Error bounds on the dipole moment μ_z of oxygen difluoride

Oxygen difluoride, OF₂, lies in the yz plane, with z pointing from O along the bisector of its two equal bonds. It has O–F = 1.40 Å and ∠FOF = 104°. Ĥ is the Coulomb Hamiltonian of 20 electrons (6 more are frozen) in 12 orbitals: 3a₁² 2b₂² 4a₁² 1b₁² 5a₁² 3b₂² 1a₂² 4b₂² 6a₁² 2b₁² of Hartree–Fock (RHF) in cc-pVDZ, and the 2 virtual combinations closest to the STO-3G space. Its rounded integrals define a finite-basis problem, not the continuum one. Energies are in mEh, with totals counted from E(RHF) = −273.464 Eh. The Fock levels are 3a₁ −1761 (69% on F), 2b₂ −1642 (94% on F), 4a₁ −1287 (60% on O), 1b₁ −819 (59% on F), 5a₁ −801 (74% on F), 3b₂ −799 (69% on F), 1a₂ −721 (100% on F), 4b₂ −677 (96% on F), 6a₁ −649 (65% on F), 2b₁ −578 (60% on O), 7a₁ 188 (51% on F) and 5b₂ 235 (59% on O). Percentages are uncertified weights of orbitals on sets of like atoms and, below, of vectors in excitations i → a of the RHF determinant (only the largest are listed).

ψ is the lowest of 480 ¹A₁ states (in C₂v), and A is the dipole moment μ_z, Σqz over all charges q, about the centre of nuclear charge (in D). Operators are projected on these states. Enclose ⟨A⟩ in ψ from the means E, a and standard deviations σ, Δ of Ĥ, A in trial states φ: the normalized Møller–Plesset wavefunctions through a given order. A sharp floor under the second level may be used. Bounds are rounded outwards. Widths are taken from the printed bounds; other table entries, intermediate steps and diagnostics use unrounded values.

As an exception, ratios quoted in the text come from the printed numbers. Bounds on sin θ are rounded up, and the worst-case cos θ down.

The one-electron matrix of A has the rounded eigenvalues −2.77, −2.73, −1.35, −1.3, −1.25 (×2), 0.12, 0.14, 1.38, 2.88, 2.96, 4.52, and the frozen electrons add 0.64. Filling the unrounded ones from either end with 10 pairs gives A₋ = −11.7 ≤ A ≤ A₊ = 14.4. Shell by shell, RHF gives 0.636 (frozen electrons) − 2×0.135 (3a₁) − 2×0.958 (2b₂) + 2×1.180 (4a₁) + 2×0.345 (1b₁) − 2×0.010 (5a₁) − 2×0.346 (3b₂) − 2×1.251 (1a₂) − 2×1.017 (4b₂) + 2×0.426 (6a₁) + 2×1.238 (2b₁) ≈ −0.42. The determinant's Δ² = 2×1.87² (3b₂ → 5b₂) + 2×1.32² (6a₁ → 7a₁) + 2×1.29² (5a₁ → 7a₁) + 2×0.685² (4b₂ → 5b₂) + … ≈ 3.84², and its σ² = 441² is 14% 3b₂ 6a₁ → 7a₁ 5b₂, 11% 3b₂² → 5b₂² and 10% 5a₁ 3b₂ → 7a₁ 5b₂. The second ¹A₁ level (34% 4b₂ → 5b₂), rounded down, is β = 187. A verified Cholesky factorization of Ĥ − β plus a rank-one term proves that only ψ lies below it (this step needs the whole matrix, and is not timed below).

Write ψ = φ cos θ + χ sin θ, with χ ⊥ φ. Any admixture of levels above β adds to the spread of φ's energy, so (Temple, Eckart) tan θ ≤ σ/(β − E), which for order 1 is 158.8/(187 + 109.5): at worst, sin θ = 0.4722 and cos θ = 0.8814. If B ⪰ 0 has mean b in φ, Cauchy–Schwarz gives ⟨B⟩ ≥ ⟨ψ|B|φ⟩²/b ≥ (b cos θ − Δ sin θ)²/b for a positive bracket (Weinhold). Here a = −0.38 and Δ = 3.238. For B = A + 11.7 the bracket is 11.32×0.8814 − 3.238×0.4722 = 8.45, so ⟨A⟩ ≥ −11.7 + 8.45²/11.32 ≈ −5.4. For B = 14.4 − A the bracket is 14.78×0.8814 − 3.238×0.4722 = 11.50, so ⟨A⟩ ≤ 14.4 − 11.50²/14.78 ≈ 5.5.

The same steps for each trial state, with the milliseconds taken to find it, give:
φ | dimension | ms | E | σ | a | Δ | sin θ ≤ | lower | upper
RHF | 1 | <0.1 | 0.0 | 441 | −0.42 | 3.84 | 0.921 | A₋ | 14.1
order 1 | 76 | 0.2 | −109.5 | 159 | −0.38 | 3.24 | 0.473 | −5.4 | 5.5
order 2 | 480 | 0.4 | −124.5 | 73.8 | −0.29 | 3.13 | 0.231 | −2.3 | 1.9
order 3 | 480 | 0.4 | −127.5 | 37.3 | −0.29 | 3.09 | 0.118 | −1.2 | 0.7
order 4 | 480 | 0.6 | −128.2 | 20.4 | −0.30 | 3.08 | 0.0647 | −0.74 | 0.17
order 6 | 480 | 0.8 | −128.4 | 8.66 | −0.30 | 3.08 | 0.0275 | −0.48 | −0.12
order 8 | 480 | 1 | −128.4 | 4.81 | −0.30 | 3.08 | 0.0153 | −0.40 | −0.20

The RHF value, −0.419, is first excluded by order 8, and that proves that correlation in this space raises ⟨A⟩ by 0.01 to 0.22 D. ⟨A⟩ is negative, as order 6 is the first to prove. The width at order 8 is 169% of 0.118, the distance from RHF's −0.419 to the uncertified true −0.301.

Diagonalization (uncertified) gives E₀ = −128.45 and ⟨A⟩ = −0.301, and locates the slack. For some of the trial states, the table compares the bound on sin θ that an exact E₀ would allow with the true value, and then shows what the error χ is made of and how much it changes ⟨A⟩:
φ | E − E₀ | Eckart's √((E − E₀)/(β − E₀)) | true sin θ | χ | unsigned cosine of χ and (A − a)φ | linear term, sin 2θ ⟨χ, Aφ⟩ | ⟨A⟩ − a
order 1 | 19 | 0.25 | 0.13 | 65% doubles | 0.090 | 0.078 | 0.083
order 2 | 4.0 | 0.12 | 0.064 | 56% doubles | 0.026 | −0.011 | −0.0085
order 3 | 0.95 | 0.055 | 0.033 | 45% doubles | 0.034 | −0.0069 | −0.0064
order 4 | 0.26 | 0.029 | 0.017 | 50% doubles | 0.038 | −0.0041 | −0.0040
order 6 | 0.032 | 0.011 | 0.0059 | 58% doubles | 0.030 | −0.0011 | −0.0011

At order 2, the bound on sin θ is 3.6 times the truth: it allows for an error only 315 above E₀, while the root-mean-square excitation is 1150. For order 2, (A − a)φ is 89% singles and χ mainly doubles, and taking the two as parallel overstates the linear term 38-fold.

With order 8's sin θ ≤ 0.0153, other observables are bounded too:
observable | range | RHF | a | Δ | lower | upper
number of promoted electrons, the total occupation of the orbitals that RHF leaves empty | [0, 4] | 0 | 0.189 | 0.598 | 0.171 | 0.209
O–F midpoint density, the density of all electrons halfway between those nuclei, averaged over the 2 such bonds (in a₀⁻³) | [0, 0.307] | 0.3035 | 0.2944 | 0.0368 | 0.2932 | 0.2956

Varying ∠FOF, with new orbitals, order 8 gives:
∠FOF | β − E | σ | sin θ ≤ | range | a | Δ | lower | upper
90° | 289 | 2.74 | 0.00951 | [−12.8, 15.7] | −0.43 | 3.51 | −0.51 | −0.36
104° | 315 | 4.81 | 0.0153 | [−11.7, 14.4] | −0.30 | 3.08 | −0.40 | −0.20
120° | 279 | 7.30 | 0.0262 | [−10.2, 12.8] | −0.10 | 2.54 | −0.25 | 0.04
140° | 204 | 10.5 | 0.0515 | [−8.2, 10.5] | 0.12 | 1.90 | −0.10 | 0.35
160° | 120 | 14.5 | 0.121 | [−6.6, 8.1] | 0.25 | 1.54 | −0.21 | 0.73